Handy–Bessis bounds for the asymmetric double well x⁸ − 6x⁶ + 0.5x⁴ − 8x³

A particle on the whole line has H = ½p² + V, with V = x⁸ − 6x⁶ + 0.5x⁴ − 8x³ and ħ = m = 1. V has a local minimum of −206 at x ≈ 2.18; a local minimum of −56.1 at x ≈ −2.02; a local maximum of 3.53 at x ≈ −0.969. Bound the lowest level, E₀.

Bounds, including derived ones, are rounded outwards (lower ones down, upper ones up). Widths come from the printed numbers.

The lowest state has no node, so μₜ = ∫xᵗψ dx are the moments of a positive measure. For a test function h, (H − E)h = R with
  R = −0.5h″ + (x⁸ − 6x⁶ + 0.5x⁴ − 8x³ − E)h.
At E = E₀, ∫Rψ dx = 0. Taking h = xᵗ gives
  μₜ₊₈ − 6μₜ₊₆ + 0.5μₜ₊₄ − 8μₜ₊₃ − Eμₜ − 0.5t(t − 1)μₜ₋₂ = 0
With μ₀ = 1, in terms of E, μ₁, μ₂, μ₃, μ₄, μ₅, μ₆ and μ₇,
  μ₈ = E + 8μ₃ − 0.5μ₄ + 6μ₆
  μ₉ = Eμ₁ + 8μ₄ − 0.5μ₅ + 6μ₇
  μ₁₀ = 1 + 6E + Eμ₂ + 48μ₃ − 3μ₄ + 8μ₅ + 35.5μ₆
  μ₁₁ = 3μ₁ + 6Eμ₁ + Eμ₃ + 48μ₄ − 3μ₅ + 8μ₆ + 35.5μ₇

Their Hankel matrix must be positive. For instance,
  μ₆μ₈ − μ₇² = Eμ₆ + 8μ₃μ₆ − 0.5μ₄μ₆ + 6μ₆² − μ₇² ≥ 0
Where that fails, some h has R > 0, which the integral above forbids at E₀. At E = −196,
  h = x⁴ − 8.6x³ + 27.5x² − 38.75x + 20.32
  h″ = 12x² − 51.6x + 55
  R = x¹² − 8.6x¹¹ + 21.5x¹⁰ + 12.85x⁹ − 144.18x⁸ + 220.2x⁷ − 39.37x⁶ − 239.375x⁵ + 516.16x⁴ − 1848.16x³ + 5384x² − 7569.2x + 3955.22
R is positive, with minimum 0.0082 at x ≈ 2.18. As h > 0 too, the local energy E + R/h exceeds E, and E₀ > −196 (Barta).
At E = −166,
  h = x⁶ − 13x⁵ + 69.9x⁴ − 198.97x³ + 316.26x² − 266.225x + 92.767
  h″ = 30x⁴ − 260x³ + 838.8x² − 1193.82x + 632.52
  R = x¹⁴ − 13x¹³ + 63.9x¹² − 120.97x¹¹ − 102.64x¹⁰ + 913.095x⁹ − 1665.843x⁸ + 938.665x⁷ + 1359.288x⁶ − 4821.1925x⁵ + 13764.5835x⁴ − 33641.156x³ + 52079.76x² − 43596.44x + 15083.062
R is positive, with minimum 6.9×10⁻⁴ at x ≈ 2.36. Here h changes sign at x ≈ 1.89 and 2.42. Kept only where h < 0, so that hR < 0, the test function is a trial state of energy below E, so E₀ < −166.
The table has the best bounds found as more moments are used, each with an exactly checked h. Diagonalization guides the search for E. The interval's width is relative to the first excitation energy, E₁ − E₀ ≈ 39.7.

moments up to | matrix size | E₀ | width | seconds
x⁸ | 5 | ≥ −206 | — | 0.02
x¹⁰ | 6 | ≥ −206 | — | 0.02
x¹² | 7 | ≥ −193 | — | 0.03
x¹⁴ | 8 | [−192, −171] | 0.53 | 0.03
x¹⁶ | 9 | [−188.0, −179] | 0.23 | 0.03
x²⁰ | 11 | [−185.6, −184.0] | 0.040 | 0.05
x²⁴ | 13 | [−184.68, −184.33] | 0.0088 | 0.08
x²⁸ | 15 | [−184.533, −184.462] | 0.0018 | 0.2
x³² | 17 | [−184.521, −184.5056] | 3.9×10⁻⁴ | 0.2
x⁴⁰ | 21 | [−184.51095, −184.51011] | 2.1×10⁻⁵ | 0.6

Any positive factor may multiply both the measure and the test function, which changes the recursion. With moments up to x²⁰, and factors scaled to the diagonalized state's size:

factor | E₀ | width
exp(−0.02x²) | [−185.6, −184.0] | 0.040
exp(−0.06x²) | [−185.7, −183.9] | 0.045
exp(−0.14x²) | [−185.6, −183.9] | 0.043
exp(−0.002x⁴) | [−185.6, −184.01] | 0.040
exp(−0.006x⁴) | [−185.6, −184.01] | 0.040
exp(−0.015x⁴) | [−185.5, −184.0] | 0.038

With the factor exp(−0.015x⁴),
  R = −0.5h″ + 0.06x³h′ + (x⁸ − 6.0018x⁶ + 0.5x⁴ − 8x³ + 0.09x² − E)h
  μₜ₊₈ − 6.0018μₜ₊₆ + 0.5μₜ₊₄ − 8μₜ₊₃ + 0.03(2t + 3)μₜ₊₂ − Eμₜ − 0.5t(t − 1)μₜ₋₂ = 0
At E = −193,
  h = x⁶ − 10x⁵ + 43x⁴ − 107x³ + 170x² − 163.83x + 71.714
  h′ = 6x⁵ − 50x⁴ + 172x³ − 321x² + 340x − 163.83
  h″ = 30x⁴ − 200x³ + 516x² − 642x + 340
  R = x¹⁴ − 10x¹³ + 36.9982x¹² − 46.982x¹¹ − 87.5774x¹⁰ + 465.3626x⁹ − 846.642x⁸ + 581.874894x⁷ + 717.7769148x⁶ − 3400.805x⁵ + 9666.197x⁴ − 21149.2865x³ + 32558.45426x² − 31298.19x + 13670.802
R is positive, with minimum 0.013 at x ≈ 2.18. Also h > 0, so E₀ > −193.
At E = −180.4,
  h = x⁸ − 15.4x⁷ + 103x⁶ − 390.8x⁵ + 920.12x⁴ − 1376.87x³ + 1279.14x² − 674.7675x + 154.81388
  h′ = 8x⁷ − 107.8x⁶ + 618x⁵ − 1954x⁴ + 3680.48x³ − 4130.61x² + 2558.28x − 674.7675
  h″ = 56x⁶ − 646.8x⁵ + 3090x⁴ − 7816x³ + 11041.44x² − 8261.22x + 2558.28
  R = x¹⁶ − 15.4x¹⁵ + 96.9982x¹⁴ − 298.37228x¹³ + 302.4346x¹² + 952.93344x¹¹ − 4067.966216x¹⁰ + 6561.676866x⁹ − 3709.118572x⁸ − 6930.1474185x⁷ + 29582.207655016x⁶ − 81119.17865x⁵ + 170188.81434x⁴ − 245819.074165x³ + 225250.0692492x² − 117597.447x + 26649.283952
R is positive, with minimum 3.8×10⁻⁵ at x ≈ 2.01. Here h changes sign at x ≈ 1.77 and 2.42, so E₀ < −180.4.

moments up to | E₀ with this factor | width | seconds
x⁸ | ≥ −206 | — | 0.01
x¹⁰ | [−206, 4] | 5.3 | 0.03
x¹² | [−194, 3] | 5.0 | 0.03
x¹⁴ | [−191, −168] | 0.58 | 0.04
x¹⁶ | [−188.4, −180.7] | 0.19 | 0.04
x²⁰ | [−185.5, −184.0] | 0.038 | 0.06
x²⁴ | [−184.63, −184.31] | 0.0081 | 0.09
x²⁸ | [−184.537, −184.473] | 0.0016 | 0.1
x³² | [−184.521, −184.5066] | 3.6×10⁻⁴ | 0.2
x⁴⁰ | [−184.51103, −184.51031] | 1.8×10⁻⁵ | 0.4

Together, these bounds put E₀ in [−184.51095, −184.51031]. E₀ is concave in the coefficient of x⁶ in V, with slope ⟨x⁶⟩. The same method gives E₀ ≥ −187.58911 at −6.03 and E₀ ≥ −181.47457 at −5.97. The chords to E₀ ≤ −184.51031 at −6 put ⟨x⁶⟩ in [101.1, 102.7], and diagonalization gives 101.9.

Let E* be the lowest level for V = x⁸ − 6x⁶ + 0.5x⁴ − 4x³. With test functions exp(−0.015x⁴) h,
  R = −0.5h″ + 0.06x³h′ + (x⁸ − 6.0018x⁶ + 0.5x⁴ − 4x³ + 0.09x² − E)h
  μₜ₊₈ − 6.0018μₜ₊₆ + 0.5μₜ₊₄ − 4μₜ₊₃ + 0.03(2t + 3)μₜ₊₂ − Eμₜ − 0.5t(t − 1)μₜ₋₂ = 0
  μ₈ = (5000E − 450μ₂ + 20000μ₃ − 2500μ₄ + 30009μ₆)/5000
  μ₉ = (5000Eμ₁ − 750μ₃ + 20000μ₄ − 2500μ₅ + 30009μ₇)/5000
At E = −157,
  h = x⁴ − 8.6x³ + 27.5x² − 38.75x + 20.323
  h′ = 4x³ − 25.8x² + 55x − 38.75
  h″ = 12x² − 51.6x + 55
  R = x¹² − 8.6x¹¹ + 21.4982x¹⁰ + 12.86548x⁹ − 144.2265x⁸ + 224.26975x⁷ − 73.4945814x⁶ − 131.697x⁵ + 327.9365x⁴ − 1437.3045x³ + 4313.32907x² − 6057.95x + 3163.211
R is positive, with minimum 0.020 at x ≈ 2.15. Also h > 0, so E* > −157.
At E = −120,
  h = x⁶ − 13x⁵ + 69.5x⁴ − 195.6x³ + 305.79x² − 252x + 85.625
  h′ = 6x⁵ − 65x⁴ + 278x³ − 586.8x² + 611.58x − 252
  h″ = 30x⁴ − 260x³ + 834x² − 1173.6x + 611.58
  R = x¹⁴ − 13x¹³ + 63.4982x¹² − 117.5766x¹¹ − 110.8351x¹⁰ + 911.45208x⁹ − 1662.465422x⁸ + 1131.5836x⁷ + 564.325875x⁶ − 2961.972x⁵ + 9440.0284x⁴ − 23722.3x³ + 36285.50625x² − 29653.2x + 9969.21
R is positive, with minimum 0.0057 at x ≈ 1.84. Here h changes sign at x ≈ 1.75 and 2.35, so E* < −120.
Moments up to x⁴⁰ put E* in [−145.5498, −145.54881], and E* − E₀ in [38.96051, 38.96214].